Slowest relaxation of exchange of quanta between equally spaced levels

N particles react by
A + C ⇌ 2B, k = 9 forward, 2 back
A + D ⇌ B + C, k = 3 forward, 4 back
A + E ⇌ B + D, k = 2 forward, 2 back
A + E ⇌ 2C, k = 2 forward, 12 back
B + D ⇌ 2C, k = 1 forward, 6 back
B + E ⇌ C + D, k = 4 forward, 18 back
C + E ⇌ 2D, k = 4 forward, 3 back
at rates k·nn′/N, or k·n(n − 1)/N for like reactants. Bound the master equation's least nonzero decay rate Δ, over all compositions, as N → ∞.

All bounds are rounded outwards (lower ones down, upper ones up). The percentage width comes from the printed bounds.

Write dp/dt = −Hp/N. Detailed balance holds at A:B:C:D:E = 2:3:1:2:3, so H is similar to a sum of positive terms hᵢⱼ, one for each pair of particles. It conserves n(B) + 2n(C) + 3n(D) + 4n(E). Two particles: H = [[9,−4], [−9,4]] on AC,BB; H = [[3,−4], [−3,4]] on AD,BC; H = [[4,−2,−24], [−2,3,−12], [−2,−1,36]] on AE,BD,CC; H = [[4,−18], [−4,18]] on BE,CD; H = [[4,−6], [−4,6]] on CE,DD; and H = 0 on any other pair. So a pair term has norm at most 37.695.

Upper bounds. The fractions obey a′ = −9ac − 3ad − 4ae + 2b² + 4bc + 2bd + 12c², b′ = 18ac + 3ad + 2ae − 4b² − 4bc − 3bd − 4be + 6c² + 18cd, c′ = −9ac + 3ad + 4ae + 2b² − 4bc + 2bd + 4be − 36c² − 18cd − 4ce + 3d², d′ = −3ad + 2ae + 4bc − 3bd + 4be + 6c² − 18cd + 8ce − 6d², e′ = −4ae + 2bd − 4be + 12c² + 18cd − 4ce + 3d². Near an equilibrium, linear observables are eigenfunctions up to an error of order 1/√N, so each nonzero eigenvalue x of the linearized dynamics is at least Δ. Among the species present, its matrix is minus the Jacobian. For absent species it is instead minus the rate matrix of one such particle in that background, which counts as lost when a reaction leaves two of them. A search for equilibria with low x gave these examples. By composition A:B:C:D:E,
1:0:0:0:0 has [[0,0,0,0,0], [0,0,0,0,0], [0,0,9,0,0], [0,0,0,3,0], [0,0,0,0,4]], x²(x − 3)(x − 4)(x − 9) = 0, so Δ ≤ 3.
0:0:0:0:1 has [[4,0,0,0,0], [0,4,0,0,0], [0,0,4,0,0], [0,0,0,0,0], [0,0,0,0,0]], x²(x − 4)³ = 0, so Δ ≤ 4.
864:216:12:4:1 has [[124,−920,6624,2160,3456], [−230,1792,−14904,−2160,−864], [92,−828,9580,−2832,−4272], [10,−40,−944,3504,−2688], [4,−4,−356,−672,4368]]/1097, so Δ ≤ 2.413.
2:3:1:2:3 has [[27,−20,−18,0,8], [−30,46,−72,−15,8], [−9,−24,150,−6,−16], [0,−10,−12,57,−24], [12,8,−48,−36,24]]/11, x²(1331x³ − 36784x² + 298309x − 743088) = 0, so Δ ≤ 5.174.
1:3:2:8:24 has [[138,−36,−51,−3,4], [−108,152,−174,−30,10], [−102,−116,405,−21,−8], [−24,−80,−84,144,−30], [96,80,−96,−90,24]]/38, x²(13718x³ − 311543x² + 2094560x − 4351347) = 0, so Δ ≤ 4.389.

Lower bounds. H² sums products of pair terms that coincide (≥ 0), share one particle (T) or are disjoint (R ≥ 0). If T + tR ≥ κH for n particles and some fixed t, averaging over the n-subsets of N particles gives T + tR(n − 3)/(N − 3) ≥ κH(N − 2)/(n − 2). For large N the left side is at most H², so Δ ≥ κ/(n − 2). For n = 3, κ is the least generalized eigenvalue away from the zero mode. On the worst classes of connected states on which H acts:
AAD,ABC,BBB: H = [[6,−4,0], [−6,13,−12], [0,−9,12]], T = [[18,−48,48], [−72,156,−144], [54,−108,96]], (κ + 1)(κ − 12) = 0, κ = −1
AAE,ABD,ACC,BBC: H = [[8,−2,−24,0], [−4,6,−12,−8], [−4,−1,54,−4], [0,−3,−18,12]], T = [[32,−14,−528,112], [−28,34,−60,−40], [−88,−5,1506,−204], [84,−15,−918,132]], 3κ³ − 99κ² + 189κ + 1595 = 0, κ = −3.064
ABE,ACD,BBD,BCC: H = [[8,−18,−4,−24], [−4,30,−4,−8], [−2,−9,10,−12], [−2,−3,−2,44]], T = [[36,−180,28,−120], [−40,498,−76,−392], [14,−171,66,−108], [−10,−147,−18,620]], 18κ³ − 586κ² + 5021κ − 8917 = 0, κ = 2.397
ACE,ADD,BBE,BCD,CCC: H = [[17,−6,−4,−2,−72], [−4,12,0,−4,0], [−9,0,12,−18,0], [−2,−6,−8,25,−36], [−2,0,0,−1,108]], T = [[272,−102,−48,74,−6120], [−68,90,48,−112,432], [−108,162,96,−252,1296], [74,−168,−112,384,−3384], [−170,18,16,−94,7776]], 32κ⁴ − 3101κ³ + 61264κ² − 326218κ + 61512 = 0, κ = 0.1957
ADE,BCE,BDD,CCD: H = [[7,−4,−4,−24], [−3,12,−6,−36], [−2,−4,12,−12], [−2,−4,−2,72]], T = [[28,64,−24,−768], [48,168,0,−2088], [−12,0,90,−396], [−64,−232,−66,3252]], 21κ³ − 1126κ² + 7494κ − 4104 = 0, κ = 0.6014
AEE,BDE,CCE,CDD: H = [[8,−2,−24,0], [−4,7,−12,−36], [−4,−1,44,−6], [0,−4,−8,42]], T = [[32,−16,−288,216], [−32,100,192,−900], [−48,16,656,−420], [48,−100,−560,1104]], 9κ³ − 368κ² + 3200κ − 4512 = 0, κ = 1.745
BEE,CDE,DDD: H = [[8,−18,0], [−8,22,−18], [0,−4,18]], T = [[32,−144,324], [−64,264,−540], [32,−120,216]], κ² − 16κ − 24 = 0, κ = 8 − 2√22
CEE,DDE: H = [[8,−6], [−8,6]], T = [[32,−24], [−32,24]], κ = 4
That proves nothing.
For n = 4, t = 1, κ is the least generalized eigenvalue away from the zero mode. On the worst classes of connected states on which H acts:
AAAE,AABD,AACC,ABBC,BBBB: H = [[12,−2,−24,0,0], [−6,9,−12,−8,0], [−6,−1,72,−4,0], [0,−6,−36,21,−24], [0,0,0,−9,24]], T + R = [[96,−28,−1056,112,0], [−84,86,−120,−136,192], [−264,−10,3660,−312,96], [252,−102,−2808,624,−768], [0,54,324,−288,480]], 2κ⁴ − 161κ³ + 3035κ² − 6014κ − 64592 = 0, κ = −3.475
BEEE,CDEE,DDDE: H = [[12,−18,0], [−12,26,−18], [0,−8,18]], T + R = [[96,−288,324], [−192,560,−612], [96,−272,288]], κ² − 24κ − 16 = 0, κ = 12 − 4√10
That proves nothing.

Lower bounds on Δ as n grows. Knabe's version uses only the n-particle gap ε and the pair term's norm, and the other columns are κ/(n − 2):
n | largest matrix | gap ε of H ≥ | Knabe (ε − 37.695)/(n − 2) | t = 0 | t = 1 | t = 100 | seconds
3 | 5 | 7.36 | none | fails (≈ −3.1) | fails (≈ −3.1) | fails (≈ −3.1) | 0.04
4 | 8 | 9.489 | none | fails (≈ −1.8) | fails (≈ −1.7) | fails (≈ −1.5) | 0.05
5 | 12 | 11.52 | none | fails (≈ −0.92) | fails (≈ −0.73) | fails (≈ −0.35) | 0.06
7 | 24 | 15.55 | none | 0.131 | 0.407 | 0.713 | 0.2
10 | 55 | 22.63 | none | 0.806 | 1.01 | 1.27 | 0.5
15 | 150 | 34.4 | none | 1.34 | 1.52 | 1.71 | 2

So 1.71 ≤ Δ ≤ 2.413, a width of 29% of the upper bound. A worst state (uncertified) at n = 15, t = 100 has mean composition 73:21:1:3:2%, against 79:20:1:<1:<1% for the best equilibrium above.